Cutting ovalene into fragments: lower bounds in the Hubbard model

The molecule is C₃₂H₁₄, with the SMILES c1cc2ccc3cc4ccc5ccc6ccc7cc8ccc1c1c2c3c2c4c5c6c7c2c81. Its 32 carbons, numbered in that order, have one π orbital each, and the 41 bonds are 1–2–…–32, 1–22, 3–24, 6–25, 8–27, 11–28, 14–29, 17–30, 19–32, 23–32 and 26–31. The Hamiltonian is H = −t Σ hᵢⱼ + U Σ nᵢ↑nᵢ↓, where hᵢⱼ = Σσ (c†ᵢσ cⱼσ + h.c.) hops along a bond. Here t = 1 and U = 4, so energies are in units of t.

We bound E₀, the lowest energy of this finite lattice model with 32 π electrons, using interacting pieces of at most six atoms.

Bounds are rounded outwards (lower ones down, upper ones up, after a tiny safety margin that can shift even round values), unless marked “about”. Gaps and percentages come from the printed numbers.

From above, the best determinant found, which breaks spin symmetry with |n↑ − n↓| up to 0.78, gives −18.705 and a matrix-product state of bond dimension 300 gives E₀ ≤ −22.051, with a hopping energy of −37.8. For a lower bound, put xᵢ = nᵢ − 1 and qᵢ = xᵢ²/2. Since Σxᵢ = 0, the on-site terms equal 4Σqᵢ. If H is cut into pieces, E₀ is at least the sum of their lowest eigenvalues, each taken over all electron numbers N and spins S (Anderson's bound).

Start with the bonds. Each term is shared equally among those of the 41 pieces that contain it. Like pieces share a row.

piece | how many | N, S | energy ≥
−h₁₂ + 2(q₁ + q₂) | 6 | 2, 0 | −1.23607
−h₁,₂₂ + 2q₁ + (4/3)q₂₂ | 16 | 2, 0 | −1.33334
−h₃,₂₄ + (4/3)(q₃ + q₂₄) | 19 | 2, 0 | −1.44152

So E₀ ≥ −6×1.23607 − 16×1.33334 − 19×1.44152 = −56.13874. The pieces' ground states disagree: ⟨q₃⟩ is 0.154 in {2, 3} but 0.171 in {3, 24} (the symmetry-averaged trial state has 0.134). Moving a little of a term to the piece where it contributes the higher energy raises the sum.

The next table tunes the shares, then adds a free-electron piece that spans the whole graph (its minimum is −Σ|one-electron levels|), and then lets overlapping pieces trade terms Sᵢ·Sⱼ, xᵢxⱼ and longer hops that cancel in the sum.

pieces | how many | atoms in each | equal | tuned | free piece | trades | gap/hopping energy | seconds
bonds | 41 | 2 | −56.14 | −56.03 | −39.91 | −39.91 | 47% | 2.5
stars (an atom and its neighbours) | 32 | 3–4 | −32.23 | −27.76 | −27.76 | −27.65 | 15% | 3.9
connected triples | 68 | 3 | −37.16 | −34.11 | −32.42 | −32.39 | 27% | 8.1
hexagons | 10 | 6 | −30.14 | −29.80 | −29.38 | −29.29 | 19% | 11
connected sets of four | 132 | 4 | −36.51 | −27.48 | −27.48 | −26.71 | 12% | 51
bonds with all their neighbours | 41 | 4–6 | −31.50 | −26.53 | −26.53 | −25.36 | 8.8% | 73

For the bonds with all their neighbours, the three steps remove 53%, 0% and 12% of the equal shares' gap. The stars end above the hexagons, although the latter have up to six atoms. Without the free piece, the tuned bonds do worse than simply dropping U, which gives about −46.50.

Here is a whole certificate on the bonds with all their neighbours, with the shares from the column “tuned” rounded. 14 pieces are left with no terms. Copies are images under the symmetries of H. A piece's slack is its mean in the symmetry-averaged trial state less its bound.

piece | copies | N, S | energy ≥ | slack
−0.5h₁₂ − 0.7h₂₃ − 0.25(h₃₄ + h₃,₂₄) + 0.65q₁ + 3.05q₂ + 1.85q₃ + 0.2q₄ − 0.05q₂₄ | 4 | 5, 1/2 | −1.140 | 0.158
−0.3h₁,₂₂ − 0.55h₂₀,₂₁ − 0.75h₂₁,₂₂ − 0.25h₂₂,₂₃ + 0.3q₁ + 0.8q₂₀ + 3.35q₂₁ + 2.05q₂₂ − 0.05q₂₃ | 4 | 5, 1/2 | −1.210 | 0.166
−0.35(h₃,₂₄ + h₂₃,₂₄) − 0.25(h₆,₂₅ + h₂₅,₂₆) − 0.65h₂₄,₂₅ + 0.1(q₃ + q₂₃ + q₂₆) − 0.05q₆ + 2.6q₂₄ + 2.3q₂₅ | 4 | 6, 0 | −1.159 | 0.239
−0.15(h₃,₂₄ + h₂₂,₂₃ + h₂₃,₃₂ + h₂₄,₂₅) − 0.3h₂₃,₂₄ + 1.35(q₂₃ + q₂₄) + 0.05(q₂₅ + q₃₂) | 2 | 6, 0 | −0.526 | 0.115
−0.45h₄₅ − 0.75h₅₆ − 0.5h₆₇ − 0.35h₆,₂₅ + 0.45q₄ + 3.05q₅ + 2.75q₆ + 0.75q₇ − 0.1q₂₅ | 4 | 4, 0 or 6, 0 | −1.324 | 0.211
−0.25(h₅₆ + h₆,₂₅) − 0.4h₆₇ − 0.1h₇₈ + 0.15q₅ + 1.45q₆ + 1.25q₇ − 0.1q₈ + 0.1q₂₅ | 4 | 5, 1/2 | −0.674 | 0.118
−0.15h₆,₂₅ − 0.2h₂₄,₂₅ − 0.5h₂₅,₂₆ − 0.25(h₂₆,₂₇ + h₂₆,₃₁) − 0.05q₆ + 0.05(q₂₄ + q₃₁) + 1.55q₂₅ + 1.8q₂₆ + 0.1q₂₇ | 4 | 5, 1/2 or 7, 1/2 | −0.893 | 0.194
0.1(q₂₆ + q₃₁) | 1 | 2, 0 or 2, 1 | −0.001 | 0.028

So E₀ ≥ −4×1.140 − 4×1.210 − 4×1.159 − 2×0.526 − 4×1.324 − 4×0.674 − 4×0.893 − 0.001 = −26.653. The slacks of all copies add up to 4.602, which is this certificate's gap, and 21% of that lies in the piece on {3, 6, 23, 24, 25, 26} and its images. The best entry in the table of all the cuts gives −25.36 ≤ E₀ ≤ −22.051.